18 free fermions in a nonomino

A · · ·
B C D E
F G H I

A to I are unit squares. Spinless fermions fill the lowest 18 levels λₙ of the continuum −∇² in their union, which has hard walls. Bound each level and the total energy. How sharp is Yang's inequality?

Bounds are rounded outwards (lower ones down, upper ones up). Gaps and percentages come from the printed bounds.

With area 9, the Li–Yau bound on the sum is 2π×18²/9 ≥ 226.1. Cutting the region into rectangles, and freeing each side that isn't entirely wall, lowers every level. A rectangle's levels are π² times the sum of (half-waves/length)² along x and y:

piece | size | hard on | levels/π²
ABF | 1×3 | left, bottom, top | (1/2)² + (1/3)² = 13/36; (1/2)² + (2/3)² = 25/36; (1/2)² + 1 = 5/4; (1/2)² + (4/3)² = 73/36; (3/2)² + (1/3)² = 85/36; (3/2)² + (2/3)² = 97/36; too high: (1/2)² + (5/3)² = 109/36
CDEGHI | 3×2 | right, bottom, top | (1/6)² + (1/2)² = 5/18; (1/2)² + (1/2)² = 1/2; (5/6)² + (1/2)² = 17/18; (1/6)² + 1 = 37/36; (1/2)² + 1 = 5/4; (7/6)² + (1/2)² = 29/18; (5/6)² + 1 = 61/36; (1/6)² + (3/2)² = 41/18; (7/6)² + 1 = 85/36; (1/2)² + (3/2)² = 5/2; (3/2)² + (1/2)² = 5/2; (5/6)² + (3/2)² = 53/18; too high: (3/2)² + 1 = 13/4

Hard partitions raise every level:

piece | size | levels/π²
A | 1×1 | 1 + 1 = 2; too high: 1 + 2² = 5
BCDEFGHI | 4×2 | (1/4)² + (1/2)² = 5/16; (1/2)² + (1/2)² = 1/2; (3/4)² + (1/2)² = 13/16; (1/4)² + 1 = 17/16; (1/2)² + 1 = 5/4; 1 + (1/2)² = 5/4; (3/4)² + 1 = 25/16; (5/4)² + (1/2)² = 29/16; 1 + 1 = 2; (1/4)² + (3/2)² = 37/16; (1/2)² + (3/2)² = 5/2; (3/2)² + (1/2)² = 5/2; (5/4)² + 1 = 41/16; (3/4)² + (3/2)² = 45/16; 1 + (3/2)² = 13/4; (3/2)² + 1 = 13/4; (7/4)² + (1/2)² = 53/16; too high: (5/4)² + (3/2)² = 61/16

Crouzeix–Raviart levels μₙ on triangles of diameter at most h give 1/λₙ ≤ 1/μₙ + (0.1893h)² (Liu). This proves λ₂₀ ≥ 37, which lets the Lehmann–Goerisch method turn 19 piecewise polynomial Ritz functions into lower bounds. Level by level, there are four lower bounds and two upper ones:

n | ≥ cut | ≥ enclosing 4×3 box | ≥ Liu | ≥ Lehmann | ≤ Ritz | ≤ partitioned
1 | 2.74 | 1.71 | 3.04 | 3.04752 | 3.04753 | 3.09
2 | 3.56 | 3.56 | 4.80 | 4.81501 | 4.81502 | 4.94
3 | 4.93 | 5.00 | 7.75 | 7.78193 | 7.78194 | 8.02
4 | 6.85 | 6.64 | 10.00 | 10.06505 | 10.06507 | 10.49
5 | 9.32 | 6.85 | 11.21 | 11.27990 | 11.27991 | 12.34
6 | 10.14 | 9.93 | 12.26 | 12.32570 | 12.32571 | 12.34
7 | 12.33 | 10.48 | 13.79 | 13.87652 | 13.87654 | 15.43
8 | 12.33 | 10.96 | 16.14 | 16.23693 | 16.23695 | 17.89
9 | 15.90 | 12.33 | 17.78 | 17.92113 | 17.92115 | 19.74
10 | 16.72 | 14.25 | 19.60 | 19.73920 | 19.73921 | 19.74
11 | 20.01 | 15.42 | 22.28 | 22.54025 | 22.54031 | 22.83
12 | 22.48 | 16.51 | 23.63 | 23.88206 | 23.88216 | 24.68
13 | 23.30 | 18.16 | 24.30 | 24.57056 | 24.57068 | 24.68
14 | 23.30 | 19.73 | 24.83 | 25.06270 | 25.06293 | 25.30
15 | 24.67 | 19.80 | 26.48 | 26.77343 | 26.77375 | 27.76
16 | 24.67 | 20.01 | 30.02 | 30.36690 | 30.36795 | 32.08
17 | 26.59 | 23.09 | 31.42 | 31.80719 | 31.80906 | 32.08
18 | 29.06 | 23.30 | 32.14 | 32.61311 | 32.61444 | 32.70

Below, bracketing sums the cut and partitioned columns, and the finer Liu row and the last row sum theirs. The other rows are separate runs. Rows with a polynomial degree use Lehmann–Goerisch and Ritz, on meshes that are plain or graded towards the re-entrant corners. Liu's totals are compared with the last upper bound.

method | size | total ≥ | total ≤ | gap/upper | time
bracketing | 2 and 2 pieces | 288 | 347 | 17% | –
Liu, h = 0.35 | 404 edges | 291.2 | – | 13% | 80 ms
Liu, h = 0.088 | 6800 edges | 331.4 | – | 0.99% | 1.3 s
degree 2 | 117 functions | no bound, as Ritz value 19 is 37.73 | 350.9 | – | 10 ms
degree 3 | 283 functions | 330.5 | 335.7 | 1.5% | 40 ms
degree 3, graded | 385 functions | 331.5 | 335.6 | 1.2% | 50 ms
degree 5, graded | 1411 functions | 334.7050 | 334.7104 | 0.0016% | 0.1 s

In the plane, Yang's second inequality limits each level to three times the mean of those before it. For n = 2 to 18, the Ritz values make that at most 9.15, 11.8, 15.7, 19.3, 22.2, 24.7, 27.1, 29.8, 32.5, 35.2, 38.1, 40.9, 43.5, 45.7, 48.0, 50.7, 53.4. It comes closest at n = 3, where Lehmann's bound is 66% of the limit.